Temple and Lehmann bounds for a power-law potential in two dimensions, |m| = 1

In the continuum in two dimensions, H = −∇² + V(r) (ħ = 1, mass ½), with V(r) = √r. Bound the lowest level E with |m| = 1, using N-term polynomials in r times r^(3/2) e^(−0.7r) or in r² times r^(3/2) e^(−0.1r²) as reduced radial functions. Errors are relative to the kinetic energy.

Bounds are rounded outwards (lower ones down, upper ones up), and Temple's parameter ρ is rounded down. Errors and the gap come from the printed numbers.

Temple's bound, E ≥ ⟨H⟩ − σ²/(ρ − ⟨H⟩) with σ² = ⟨H²⟩ − ⟨H⟩², follows from (H − E)(H − ρ) ≥ 0. It needs a ρ above ⟨H⟩ and no higher than the rest of this sector's spectrum. Interval arithmetic shows V + 0.75/r² ≥ 3.1834 + 0.01368576/sinh²(0.18r) − 1.94798196 sech²(0.18r). That Pöschl–Teller potential, a constant plus α²s(s − 1)/sinh²(αr) − α²b(b + 1) sech²(αr) with α = 0.18, s = 1.32 and b = 7.27, adds −α²(b − s − 2n)² to that constant for n nodes. It therefore has its second level at 3.1834 − (0.18·3.95)² ≈ 2.6779, so take ρ = 2.67. For reference, node counting gives 2.08626818 < E < 2.08626819, with a kinetic energy near 0.417. The tables give the N-term Ritz upper bound, that state's variance and Temple bound, and Lehmann's lower bound. Brackets give errors from the middle of the node count's interval.

For u = r^(3/2) e^(−0.7r), Hu/u = 2.1/r − 0.49 + √r. ⟨1/r⟩ = 7/15 ≈ 0.466667 and ⟨√r⟩ = 5√35 √π/32 ≈ 1.63843, so ⟨H⟩ ≈ 2.12843. The square is 4.41/r² − 2.058/r + 4.2/√r + 0.2401 − 0.98√r + r, so ⟨H²⟩ ≈ 1.4406 − 0.9604 + 2.7526 + 0.2401 − 1.6057 + 2.8571 ≈ 4.7243 and σ² ≈ 0.1941. Temple subtracts 0.1941/0.5416 ≈ 0.3584.
With u normalized and ru added, the matrices of 1, H and H² are S ≈ [[1, 2.85714], [2.85714, 10.2041]], H ≈ [[2.12843, 5.9664], [5.9664, 22.6894]] and G ≈ [[4.72435, 12.2521], [12.2521, 51.4703]]. From the unrounded entries, Ritz's equation is λ² − 5.05407λ + 6.22057 ≈ 0. Lehmann's bound, the best Temple bound in the span, is the root below ρ of det(G − ρH − λ(H − ρS)), here λ² − 9.89685λ + 16.2167 ≈ 0.
N | Ritz | its σ² | its Temple bound | Lehmann
1 | 2.129 (10%) | 0.194 | 1.770 (76%) | 1.770 (76%)
2 | 2.121 (8.3%) | 0.106 | 1.927 (38%) | 2.072 (3.4%)
3 | 2.0900 (0.89%) | 0.00558 | 2.0803 (1.4%) | 2.0840 (0.54%)
4 | 2.08688 (0.15%) | 0.00725 | 2.074 (2.9%) | 2.0840 (0.54%)
6 | 2.0863566 (0.021%) | 0.000430 | 2.08561 (0.16%) | 2.08606 (0.050%)
8 | 2.0862724 (0.0010%) | 0.0000954 | 2.08610 (0.040%) | 2.086228 (0.0096%)
At N = 8 (50 ms), the Ritz state's innermost 1% of probability carries 85% of σ², and its outermost 1% carries 3%. The node count's ρ = 2.707 would take Lehmann's bound to 2.086254 (0.0034%).

For u = r^(3/2) e^(−0.1r²), Hu/u = 0.8 + √r − 0.04r². ⟨√r⟩ ≈ 1.694235 and ⟨r²⟩ = 10, so ⟨H⟩ ≈ 2.094235. The square is 0.64 + 1.6√r + r − 0.064r² − 0.08r^(5/2) + 0.0016r⁴, so ⟨H²⟩ ≈ 0.640000 + 2.710776 + 2.972495 − 0.640000 − 1.524811 + 0.240000 ≈ 4.39846 and σ² ≈ 0.01264. Temple subtracts 0.01264/0.5758 ≈ 0.02195.
Adding r²u gives S ≈ [[1, 10], [10, 150]], H ≈ [[2.09423, 21.0601], [21.0601, 349.727]] and G ≈ [[4.39846, 44.5685], [44.5685, 833.862]]. From the unrounded entries, Ritz's equation is λ² − 4.853194λ + 5.777630 ≈ 0. Lehmann's is λ² − 5.220255λ + 6.523733 ≈ 0.
N | Ritz | its σ² | its Temple bound | Lehmann
1 | 2.0943 (1.9%) | 0.0126 | 2.072 (3.4%) | 2.072 (3.4%)
2 | 2.0939 (1.8%) | 0.0123 | 2.072 (3.4%) | 2.072 (3.4%)
3 | 2.0875 (0.30%) | 0.00382 | 2.0809 (1.3%) | 2.0822 (0.98%)
4 | 2.08702 (0.18%) | 0.00272 | 2.0823 (0.95%) | 2.0826 (0.88%)
6 | 2.08645 (0.044%) | 0.00102 | 2.0847 (0.38%) | 2.0848 (0.35%)
8 | 2.086331 (0.015%) | 0.000496 | 2.08548 (0.19%) | 2.08551 (0.18%)
At N = 8 (60 ms), the Ritz state's innermost 1% of probability carries 50% of σ², and its outermost 1% carries 7%.

With ρ = 2.67, the tables give at best 2.086228 ≤ E ≤ 2.0862724, a gap of 0.011%.